The spectral gap from a supersymmetric partner

(a) On the line let W = −(3/2)e^(−x) − 1/2 + 2e^x and H₋ = −d²/dx² + W² − W′. Bound the gap Δ above its ground state.
(b) As in (a), with W = −(3/2)e^(−x) − 3/2 + 2e^x.

Bounds are rounded outwards (lower ones down, upper ones up). Percentages come from the rounded numbers as printed.

(a) With Q = d/dx + W, H₋ = Q†Q annihilates the normalizable exp(−∫W). QQ† has the same spectrum without that zero, so Δ is the lowest level of H = QQ† = −d²/dx² + V, with V = W² + W′. Put y = e^(−x) > 0, so that y′ = −y and V = 9y²/4 + 3y − 23/4 + 4/y².

As H = H₋ + 2W′ and
  y(2W′ − 48/7) = 3y² − 48y/7 + 4 = 3(y − 8/7)² + 4/49 ≥ 0
the Bakry–Émery bound is Δ ≥ 48/7 > 6.85.

For real w(x), integrating ‖ψ′ + wψ‖² by parts gives H = A†A + U, with A = d/dx + w and U = V + w′ − w². As A†A ≥ 0, Δ ≥ inf U, and a number lies under U if the difference can be written with no negative term.

With w = ky + b + a/y, U = (9/4 − k²)y² + (−2bk − k + 3)y − 2ak − b² − 23/4 + (a − 2ab)/y + (4 − a²)/y², and inf U is largest near a = 2.00, b = −0.388 and k = −1.50. For w = −3y/2 − 1/2 + 2/y,
  w′ = 3y/2 + 2/y and w² = 9y²/4 + 3y/2 − 23/4 − 2/y + 4/y²
  U = 3y + 4/y
  y(U − 83/12) = 3y² − 83y/12 + 4 = 3(y − 83/72)² + 23/1728 ≥ 0
so Δ ≥ 83/12 > 6.91.

No orthogonality is needed for an upper bound on the partner. Take ψ = φ = y^(9/2) e^(−4y), so that ψ′/φ = 4y − 9/2. Averaging over the normalized φ², ⟨yⁿ⁺¹⟩/⟨yⁿ⟩ = (n + 9)/8, so ⟨1/y²⟩ = 8/7, ⟨y⟩ = 9/8 and ⟨y²⟩ = 45/32. Then
  kinetic = ⟨16y² − 36y + 81/4⟩ = 45/2 − 81/2 + 81/4 = 9/4
  potential = ⟨9y²/4 + 3y − 23/4 + 4/y²⟩ = 405/128 + 27/8 − 23/4 + 32/7 = 4803/896
and Δ ≤ 9/4 + 4803/896 = 6819/896 < 7.62.

So 6.91 ≤ Δ ≤ 7.62, a gap of 9.5% of Δ itself. Numerically (uncertified) Δ ≈ 7.437. On the same scale the lower bounds 6.85 and 6.91 miss it by 7.9% and 7.1%, and the upper by 2.5%.

(b) Put y = e^(−x) > 0, so that y′ = −y and V = 9y²/4 + 6y − 15/4 − 4/y + 4/y².

As H = H₋ + 2W′ and
  y(2W′ − 48/7) = 3y² − 48y/7 + 4 = 3(y − 8/7)² + 4/49 ≥ 0
the Bakry–Émery bound is Δ ≥ 48/7 > 6.85.

With w = ky + b + a/y, U = (9/4 − k²)y² + (−2bk − k + 6)y − 2ak − b² − 15/4 + (−2ab + a − 4)/y + (4 − a²)/y², and inf U is largest near a = 2.00, b = −1.18 and k = −1.50. For w = −3y/2 − 5/4 + 2/y,
  w′ = 3y/2 + 2/y and w² = 9y²/4 + 15y/4 − 71/16 − 5/y + 4/y²
  U = 15y/4 + 11/16 + 3/y
  y(U − 59/8) = 15y²/4 − 107y/16 + 3 = (15/4)(y − 107/120)² + 71/3840 ≥ 0
so Δ ≥ 59/8 > 7.37.

Take ψ = φ = y⁵ e^(−6y), so that ψ′/φ = 6y − 5. Averaging over the normalized φ², ⟨yⁿ⁺¹⟩/⟨yⁿ⟩ = (n + 10)/12, so ⟨1/y²⟩ = 2, ⟨1/y⟩ = 4/3, ⟨y⟩ = 5/6 and ⟨y²⟩ = 55/72. Then
  kinetic = ⟨36y² − 60y + 25⟩ = 55/2 − 50 + 25 = 5/2
  potential = ⟨9y²/4 + 6y − 15/4 − 4/y + 4/y²⟩ = 55/32 + 5 − 15/4 − 16/3 + 8 = 541/96
and Δ ≤ 5/2 + 541/96 = 781/96 < 8.14.

So 7.37 ≤ Δ ≤ 8.14, a gap of 9.8% of Δ itself. Numerically (uncertified) Δ ≈ 7.839. On the same scale the lower bounds 6.85 and 7.37 miss it by 13% and 6.0%, and the upper by 3.8%.